Ground-state bootstrap of coupled anharmonic modes

On the whole of ℝ⁴, with ħ = 1, H = ½(p_x² + p_y² + p_z² + p_w²) + V and
  V = 2x² + 0.25x⁴ + 0.1y⁴ + 0.5z⁴ + 0.5w² + 0.25w⁴ + 0.1zw³ + 0.1xzw + 0.25x²y² + 0.1yz².
Bound the ground energy E₀ on both sides.

Bounds, including derived ones, are rounded outwards (lower ones down, upper ones up). Widths and growth factors come from the printed numbers, and keep two significant digits.

The ground state is invariant under (z, w) → (−z, −w). The partial derivatives of V are
  V_x = x³ + 0.5xy² + 0.1zw + 4x
  V_y = 0.5x²y + 0.4y³ + 0.1z²
  V_z = 2z³ + 0.1w³ + 0.1xw + 0.2yz
  V_w = 0.3zw² + w³ + 0.1xz + w
Stationarity, ⟨[H, O]⟩ = 0, gives
  O = xp_x: ⟨p_x²⟩ = ⟨x⁴⟩ + 0.5⟨x²y²⟩ + 0.1⟨xzw⟩ + 4⟨x²⟩
  O = yp_y: ⟨p_y²⟩ = 0.5⟨x²y²⟩ + 0.4⟨y⁴⟩ + 0.1⟨yz²⟩
  O = zp_z: ⟨p_z²⟩ = 2⟨z⁴⟩ + 0.1⟨zw³⟩ + 0.1⟨xzw⟩ + 0.2⟨yz²⟩
  O = wp_w: ⟨p_w²⟩ = 0.3⟨zw³⟩ + ⟨w⁴⟩ + 0.1⟨xzw⟩ + ⟨w²⟩
  O = p_x: ⟨x³⟩ + 0.5⟨xy²⟩ + 0.1⟨zw⟩ + 4⟨x⟩ = 0
  O = p_y: 0.5⟨x²y⟩ + 0.4⟨y³⟩ + 0.1⟨z²⟩ = 0
So E₀ = ⟨ε⟩, with ε = 0.75x⁴ + 0.75x²y² + 0.3y⁴ + 1.5z⁴ + 0.3zw³ + 0.75w⁴ + 0.25xzw + 0.25yz² + 4x² + w².

Every state has ⟨O†O⟩ ≥ 0, and the ground state also has ⟨O†[H, O]⟩ ≥ 0, as O cannot lower its energy. For O = ∂_x + W, with a polynomial W, these are ⟨P⟩ ≥ 0 and ⟨N⟩ ≥ 0, where
  P = xV_x + W² − W_x, N = ½V_xx − 2WV_x + 0.5|∇W|², and likewise in the other variables.

From below:
  O = ∂_x + 2.1x: P₁ = x⁴ + 0.5x²y² + 0.1xzw + 8.41x² − 2.1
  O = ∂_y + 0.6y + 0.2z²: P₂ = 0.5x²y² + 0.4y⁴ + 0.04z⁴ + 0.34yz² + 0.36y² − 0.6
  O = ∂_z + z: P₃ = 2z⁴ + 0.1zw³ + 0.1xzw + 0.2yz² + z² − 1
  O = ∂_w + 1.2w: P₄ = 0.3zw³ + w⁴ + 0.1xzw + 2.44w² − 1.2
  ε − 0.5P₁ − 0.5P₂ − 0.5P₃ − 0.5P₄ = 0.25x⁴ + 0.25x²y² + 0.1y⁴ + 0.48z⁴ + 0.1zw³ + 0.25w⁴ + 0.1xzw − 0.02yz² − 0.205x² − 0.18y² − 0.5z² − 0.22w² + 2.45
This equals 2.12 + Σ vᵀGv, where the positive pivots of G's Gaussian elimination show that it is a sum of squares:
  v = (w², zw, z², y², x², 1), G = [0.25, 0.05, −0.03, 0, −0.05, −0.11; 0.05, 0.06, 0, 0, 0, 0; −0.03, 0, 0.48, −0.0065, 0, −0.2665; 0, 0, −0.0065, 0.1, 0.125, −0.09; −0.05, 0, 0, 0.125, 0.25, −0.1025; −0.11, 0, −0.2665, −0.09, −0.1025, 0.33], pivots ≈ 0.25, 0.050, 0.48, 0.10, 0.082, 0.013
  v = (yz, xw, z), G = [0.013, 0, −0.01; 0, 0.1, 0.05; −0.01, 0.05, 0.033], pivots ≈ 0.013, 0.10, 3.1×10⁻⁴
Hence E₀ ≥ 2.12.

From above:
  O = ∂_x + 2.3x: N₅ = −4.6x⁴ − 2.3x²y² − 0.46xzw − 16.9x² + 0.25y² + 4.645
  O = ∂_y + 1.2y: N₆ = −1.2x²y² − 0.96y⁴ − 0.24yz² + 0.25x² + 0.6y² + 0.72
  O = ∂_z + 2.1z: N₇ = −8.4z⁴ − 0.42zw³ − 0.42xzw − 0.84yz² + 3z² + 0.1y + 2.205
  O = ∂_w + 1.6w: N₈ = −0.96zw³ − 3.2w⁴ − 0.32xzw + 0.3zw − 1.7w² + 1.78
  −ε − 0.22N₅ − 0.43N₆ − 0.24N₇ − 0.35N₈ − 0.01V_x − 0.03V_y = 0.262x⁴ + 0.272x²y² + 0.1128y⁴ + 0.516z⁴ + 0.1368zw³ + 0.37w⁴ − 0.01x³ − 0.015x²y − 0.005xy² + 0.064xzw − 0.012y³ + 0.0548yz² − 0.3895x² − 0.313y² − 0.723z² − 0.106zw − 0.405w² − 0.04x − 0.024y − 2.4837
This equals −3.12 + vᵀGv:
  v = (w², zw, z², y², x², y, x, 1), G = [0.37, 0.0684, −0.02, 0, 0, 0, 0, −0.2025; 0.0684, 0.04, 0, 0, 0, 0, 0.032, −0.053; −0.02, 0, 0.516, 0, 0, 0.0274, 0, −0.3615; 0, 0, 0, 0.1128, 0.136, −0.006, −0.0025, −0.16; 0, 0, 0, 0.136, 0.262, −0.0075, −0.005, −0.22; 0, 0, 0.0274, −0.006, −0.0075, 0.007, 0, −0.012; 0, 0.032, 0, −0.0025, −0.005, 0, 0.0505, −0.02; −0.2025, −0.053, −0.3615, −0.16, −0.22, −0.012, −0.02, 0.6363], pivots ≈ 0.37, 0.027, 0.51, 0.11, 0.098, 0.0052, 0.013, 0.0092
Hence E₀ ≤ 3.12.

Give weight 1 to x, y, z and w and weight 2 to each momentum. Both conditions, for all O up to a total weight, and stationarity, for products of two such O, form a semidefinite program in the moments. Its least and greatest ⟨H⟩ bound E₀, and its duals are checked exactly. The width between the bounds is relative to the zero-point energy, E₀ − min V ≈ 2.54.

constraints | free moments | lower | upper | width | seconds
⟨V⟩ with position moments only | 37 | −0.0001 | none | — | 0.03
weight 2, without ⟨O†[H, O]⟩ ≥ 0 | 33 | 2.20 | none | — | 0.06
weight 2 (19 operators) | 53 | 2.20 | 3.08 | 0.35 | 0.1
weight 3 (55 operators) | 205 | 2.5330 | 2.569 | 0.014 | 4

Trial states give E₀ ≤ 2.5372 (Hartree product) and E₀ ≤ 2.5357 (15 oscillator states a variable).

With constraints left out at weight 3, each bound's distance from the opposite end of the best interval, [2.5330, 2.5357], grows by the factor in brackets:

restriction | lower | upper
momenta appear in no product | 2.5283 (×2.7) | 3.06 (×15)
⟨O†O⟩ only without momenta | 1.34 (×440) | 3.06 (×15)
no O of weight 3 acts on x | 2.502 (×12) | 2.600 (×1.9)
no O of weight 3 acts on y | 2.455 (×30) | 2.70 (×4.6)

The same constraints bound other means. The further columns are uncertified.

mean of | certified at weight 3 | a loose optimum at weight 2, without ⟨O†[H, O]⟩ ≥ 0 | Hartree product state
x | [−0.00020, 0.00059] | 0.00016 | 0 within 10⁻⁴
y | [−0.066, −0.035] | −0.049 | −0.050
x² | [0.22431, 0.22528] | 0.23 | 0.22
y² | [0.565, 0.595] | 0.77 | 0.58
z² | [0.347, 0.370] | 0.50 | 0.36
w² | [0.3500, 0.3569] | 0.42 | 0.35
xy | [−0.00048, 0.00045] | 0 within 10⁻⁴ | 0 within 10⁻⁴
zw | [−0.0139, −0.0055] | −0.0082 | 0 within 10⁻⁴
y²w² | [0.197, 0.234] | 0.32 | 0.21

The covariance of x and y is in [−0.00050, 0.00049], which leaves its sign open. O = z − 0.55w + 0.01xz − 0.01xw − 0.05yz has zero mean, ⟨O[H, O]⟩ ≤ 0.6558 and ⟨O²⟩ ≥ 0.4655, so E₁ − E₀ ≤ 1.409 (diagonalization gives 0.851). The variance of y is at least 0.56, so the dipole sum rule makes its polarizability at least 4 × 0.56² ≥ 1.254.